Bounds on the barrier to linearity of triplet HSiF

HSiF lies in the yz plane, with z pointing from Si to F and H on the +y side. The geometries, and the symmetries whose lowest states are wanted, are (each labelled in its own group):
∠HSiF | Si–H | Si–F | state | configuration
114° | 1.50 Å | 1.64 Å | ³A″ in Cs | 6a′² 7a′² 8a′² 2a″² 9a′² 10a′¹ 3a″¹
150° | 1.53 Å | 1.64 Å | ³A″ in Cs | 6a′² 7a′² 2a″² 8a′² 9a′² 10a′¹ 3a″¹
180° | 1.66 Å | 1.66 Å | ³B₁ in C₂v | 5σ² 6σ² 2π⁴ 7σ² 8σ¹ 3π¹

At each geometry Ĥ is the Coulomb Hamiltonian of 12 electrons (12 more are frozen) in 9 orbitals: the highest occupied orbitals of restricted Hartree–Fock in cc-pVTZ, and the virtual combinations that complete the STO-3G space by largest overlap. Its rounded integrals define a finite-basis problem, not the continuum one. Bound the energy differences, in mEh, from k Lanczos steps on each Hartree–Fock (HF) determinant. Bounds are rounded outwards. Widths are taken from the printed bounds; other table entries, intermediate steps and diagnostics use unrounded values.

As exceptions, Ritz differences, bounds on differences and percentages based on them come from bounds that are already rounded. The percentage after “at least” is rounded down.

Count each spectrum from its own HF energy (−388.968 Eh at 114°), so that the first Lanczos element is a₁ = 0. Later diagonal elements are a_k, and off-diagonal ones b_k. β is the second level rounded down, proved by an untimed Cholesky factorization of the whole matrix with its lowest state lifted. Percentages are the largest uncertified weights of excitations.
∠HSiF | HF energy | states | second level | β | largest part of b₁² | b₁ | a₂ | b₂
114° | 0 | 1722 | 84% 9a′ → 10a′ | 235 | 15% 9a′² → 12a′² | 200.12 | 1799.52 | 854.71
150° | 25.1842 | 1722 | 62% 10a′ → 11a′ | 202 | 11% 9a′² → 12a′² | 201.01 | 1770.45 | 920.27
180° | 64.93759 | 858 | 89% 7σ → 8σ | 232 | 17% 7σ → 9σ | 190.63 | 1698.54 | 999.54

The lowest Ritz value U is an upper bound, and Temple's U − σ²/(β − U) a lower one. Lehmann's, the best from the same moments, is the lowest level after adding the diagonal element that makes β an eigenvalue. Take k = 2. At 114°, U = 1799.52/2 − √(1799.52²/4 + 200.12²) ≈ −21.99, with the residual σ = 854.71×21.99/√(200.12² + 21.99²) = 93.36, so Temple gives −21.99 − 93.36²/256.99 ≈ −56. Lehmann's extra element is 235 + 854.71²/(1799.52 − 235 + 200.12²/235) = 656.1, which gives −49.3. At 180°, U = 1698.54/2 − √(1698.54²/4 + 190.63²) ≈ −21.13, with the residual σ = 999.54×21.13/√(190.63² + 21.13²) = 110.12, so Temple gives −21.13 − 110.12²/253.13 ≈ −69.1. Lehmann's extra element is 232 + 999.54²/(1698.54 − 232 + 190.63²/232) = 847.5, which gives −56.1.

To enclose the difference between 180° and 114° (uncertified, 62.94), start from that of the HF energies, add a bound on the first one's correlation energy, and subtract the opposite bound on the second's. The correlation energies shown use Lehmann's bound:
k | ms | correlation, 114° | correlation, 180° | Ritz difference (no bound) | Temple | Lehmann | width/difference
1 | 2 | [−170.5, 0] | [−156.7, 0] | 64.9 | [−91.8, 235.5] | [−91.8, 235.5] | 5.2
2 | 4 | [−49.3, −21.9] | [−56.1, −21.1] | 65.7 | [17.7, 99.8] | [30.7, 93.2] | 0.99
3 | 6 | [−32.0, −25.4] | [−37.2, −26.2] | 64.14 | [46.7, 73.3] | [53.1, 70.8] | 0.28
4 | 7 | [−28.6, −26.2] | [−32.1, −27.6] | 63.54 | [55.0, 67.7] | [59.0, 66.0] | 0.11
6 | 10 | [−27.18, −26.67] | [−29.6, −28.5] | 63.11 | [60.70, 64.21] | [62.00, 63.62] | 0.026
8 | 12 | [−26.92, −26.77] | [−29.03, −28.72] | 62.99 | [62.11, 63.41] | [62.67, 63.14] | 0.0075
10 | 15 | [−26.862, −26.815] | [−28.894, −28.807] | 62.95 | [62.692, 63.119] | [62.858, 62.993] | 0.0021

Against the uncertified −26.84 and −28.84, the printed upper bounds at k = 4 are off by 0.64 and 1.24, which cancel to 0.6 in their difference. In the enclosure they add, along with Lehmann's 1.76 and 3.26, to 6.9 before its own rounding. The first row to prove that 180° lies above 114° is k = 2. Correlation within this space lowers the difference by at least 2.9%.

∠HSiF | largest weights (uncertified) | correlation, k = 10 | above 114° | kJ/mol | CCSD(T), kJ/mol
114° | 98% ROHF | [−26.862, −26.815] | 0 | 0 | 0
150° | 97% ROHF | [−29.040, −28.961] | [22.959, 23.086] | [60.27, 60.62] | 54.7
180° | 97% ROHF | [−28.894, −28.807] | [62.858, 62.993] | [165.03, 165.39] | 133.5

No other symmetry of the same spin in this space falls below these bounds. So in this model any path from 114° through the 180° geometry climbs at least 165.03 kJ/mol; other paths are not bounded. The last column, uncertified, correlates the valence electrons in all of cc-pVTZ. It puts 180° 19% below the middle of its interval, an effect of the small space that the bounds do not cover.